Order of two Bloch levels at Γ in a rectangular lattice with plane group p2gg

A particle in the infinite continuum has H = −∇² + V, with

V = −0.8 C₁ + 0.4 C₂ − 0.8 C₃
C₁ = cos x cos y
C₂ = cos 2x
C₃ = sin x sin 2y

The coordinates are the phases bᵢ·r of the cell's reciprocal basis, so ∇² = ∂x² + 1.5∂y², with energies in units of ħ²b₁²/2m. Reciprocal vectors G = (h, j) have integer entries, and |G|² = h² + 1.5j².

At Bloch vector k = (0, 0), sector A is even under (x, y) → (−x + π, y + π), and odd under (x + π, −y + π). Sector B is even under (−x, −y), and odd under (−x + π, y + π). Bound their lowest levels, E_A and E_B, and Δ = E_B − E_A.

Bounds are rounded outwards (lower ones down, upper ones up). Percentages, and bounds on Δ for this V, come from the printed numbers.

Term by term V ≥ −(0.8×1 + 0.4×1 + 0.8×1) = −2, and subdividing the cell proves V ≥ v = −1.27.

Sector A has symmetrized waves of kinetic energy 1, 2.5, 5.5, …, of which eight are needed.

function | kinetic energy t | mean square
f₁ = sin x | 1 | 1/2
f₂ = cos x sin y | 2.5 | 1/4
f₃ = sin 2x cos y | 5.5 | 1/4
f₄ = sin 2y | 6 | 1/2
f₅ = sin 3x | 9 | 1/2
f₆ = cos 2x sin 2y | 10 | 1/4
f₇ = cos x sin 3y | 14.5 | 1/4
f₈ = sin x cos 4y | 25 | 1/4

C₁f₁ = (1/2) f₃
C₂f₁ = −(1/2) f₁ + (1/2) f₅
C₃f₁ = (1/2) f₄ − (1/2) f₆
Vf₁ = −0.2 f₁ − 0.4 f₃ − 0.4 f₄ + 0.2 f₅ + 0.4 f₆
C₁f₄ = (1/2) f₂ + (1/2) f₇
C₂f₄ = f₆
C₃f₄ = (1/2) f₁ − (1/2) f₈
Vf₄ = −0.4 f₁ − 0.4 f₂ + 0.4 f₆ − 0.4 f₇ + 0.4 f₈

So f₁ has energy θ = 1 − 0.2 = 0.8, and squared couplings (after normalization) w₃ = 0.4²/2 = 0.08, w₄ = 0.4² = 0.16, w₅ = 0.2² = 0.04 and w₆ = 0.4²/2 = 0.08. Orthogonal to f₁ and f₄, H ≥ t + v ≥ 2.5 − 1.27 = 1.23. So E = 0.7284 is a lower bound if the Schur complement of H − E on f₁ and f₄ is nonnegative. Each other function lowers that by at most the product of its couplings over t + v − E, which leaves 1/2 × [[a, b], [b, c]], with
a = 0.0716 − 0.08/3.5016 − 0.04/7.0016 − 0.08/8.0016 ≥ 0.03304
c = 5.2716 − 0.08/0.5016 − 0.08/8.0016 − 0.08/12.5016 − 0.08/23.0016 ≥ 5.09223
|b| = |−0.4 − 0.08/8.0016| ≤ 0.41
As a > 0 and ac ≥ b², E_A ≥ 0.7284. From above, f₁ + u f₄ has energy (0.8 − 0.8 u + 6 u²)/(1 + u²), and u = 0.076 gives E_A ≤ 0.7695.

Sector B starts at t = 1, 1.5, 2.5, …, of which eight are needed.

function | t | mean square
g₁ = cos x | 1 | 1/2
g₂ = cos y | 1.5 | 1/2
g₃ = sin x sin y | 2.5 | 1/4
g₄ = cos 2x cos y | 5.5 | 1/4
g₅ = cos x cos 2y | 7 | 1/4
g₆ = cos 3x | 9 | 1/2
g₇ = sin 2x sin 2y | 10 | 1/4
g₈ = sin x sin 3y | 14.5 | 1/4

C₁g₁ = (1/2) g₂ + (1/2) g₄
C₂g₁ = (1/2) g₁ + (1/2) g₆
C₃g₁ = (1/2) g₇
Vg₁ = 0.2 g₁ − 0.4 g₂ − 0.4 g₄ + 0.2 g₆ − 0.4 g₇
C₁g₂ = (1/2) g₁ + (1/2) g₅
C₂g₂ = g₄
C₃g₂ = (1/2) g₃ + (1/2) g₈
Vg₂ = −0.4 g₁ − 0.4 g₃ + 0.4 g₄ − 0.4 g₅ − 0.4 g₈

Here θ = 1 + 0.2 = 1.2, and w₂ = 0.4² = 0.16, w₄ = 0.4²/2 = 0.08, w₆ = 0.2² = 0.04 and w₇ = 0.4²/2 = 0.08. Keeping g₁ and g₂, with E = 0.82 below 2.5 − 1.27:
a = 0.38 − 0.08/3.41 − 0.04/6.91 − 0.08/7.91 ≥ 0.34
c = 0.68 − 0.08/0.41 − 0.08/3.41 − 0.08/4.91 − 0.08/12.41 ≥ 0.438
|b| = |−0.4 + 0.08/3.41| ≤ 0.377
As a > 0 and ac ≥ b², E_B ≥ 0.82. From above, g₁ + u g₂ has energy (1.2 − 0.8 u + 1.5 u²)/(1 + u²), and u = 0.69 gives E_B ≤ 0.93.

So far 0.0505 ≤ Δ ≤ 0.2016, which already puts A lower. Now let P project on a sector's n functions of least kinetic energy, listed above or not. Ritz's upper bound ignores the rest. Schur's lower bound keeps the couplings to them, but lowers V to −1.27 among them. Aronszajn's lowers W = V + 1.27 ≥ 0 to WP(PWP)⁻¹PW, and also bounds the second level, which Temple's inequality needs.

sector | n | Ritz (upper) | Schur | Aronszajn | Temple | (upper − best lower)/splitting | time
A | 1 | 0.800 | 0.721 | 0.726 | −0.038 | 50% | 3 ms
A | 3 | 0.783 | 0.727 | 0.730 | 0.635 | 36% | 3 ms
A | 7 | 0.73789 | 0.73767 | 0.73768 | 0.73628 | 0.14% | 3 ms
A | 17 | 0.7376944 | 0.7376926 | 0.7376927 | 0.7376676 | 0.0011% | 3 ms
B | 1 | 1.20 | 0.08 | 0.18 | −10.81 | 688% | 3 ms
B | 3 | 0.904 | 0.883 | 0.883 | 0.693 | 14% | 3 ms
B | 7 | 0.8884 | 0.8858 | 0.8858 | 0.8461 | 1.8% | 3 ms
B | 17 | 0.8860396 | 0.8860352 | 0.8860353 | 0.8858733 | 0.0029% | 3 ms
B | 38 | 0.88603546 | 0.88603545 | 0.88603545 | 0.88603544 | 6.7×10⁻⁶% | 4 ms

Hence 0.14834105 ≤ Δ ≤ 0.14834276, and A is lower. Among all the levels at this k (uncertified), E_A is band 2 and E_B is band 3.

First-order perturbation theory gives Δ = 0.4. Second order gives 0.8 − 0.08/4.5 − 0.16/5 − 0.04/8 − 0.08/9 ≈ 0.73633 for A, which is provably too low, by about 0.92% of |Δ|. For B it gives 1.2 − 0.16/0.5 − 0.08/4.5 − 0.04/8 − 0.08/9 ≈ 0.84833, which is provably too low, by about 25% of |Δ|.

By Hellmann–Feynman, ⟨C⟩ is a level's slope in that term's amplitude. The means in the converged states are uncertified, and the last column is proved.

term | mean in f₁ | in state A | in g₁ | in state B | Δ without the term
C₁ | 0 | 0.04 | 0 | 0.49 | [0.431, 0.432]
C₂ | −1/2 | −0.52 | 1/2 | 0.30 | [−0.198, −0.197]
C₃ | 0 | 0.10 | 0 | 0.07 | [0.135, 0.136]

Removing C₂ reverses the order.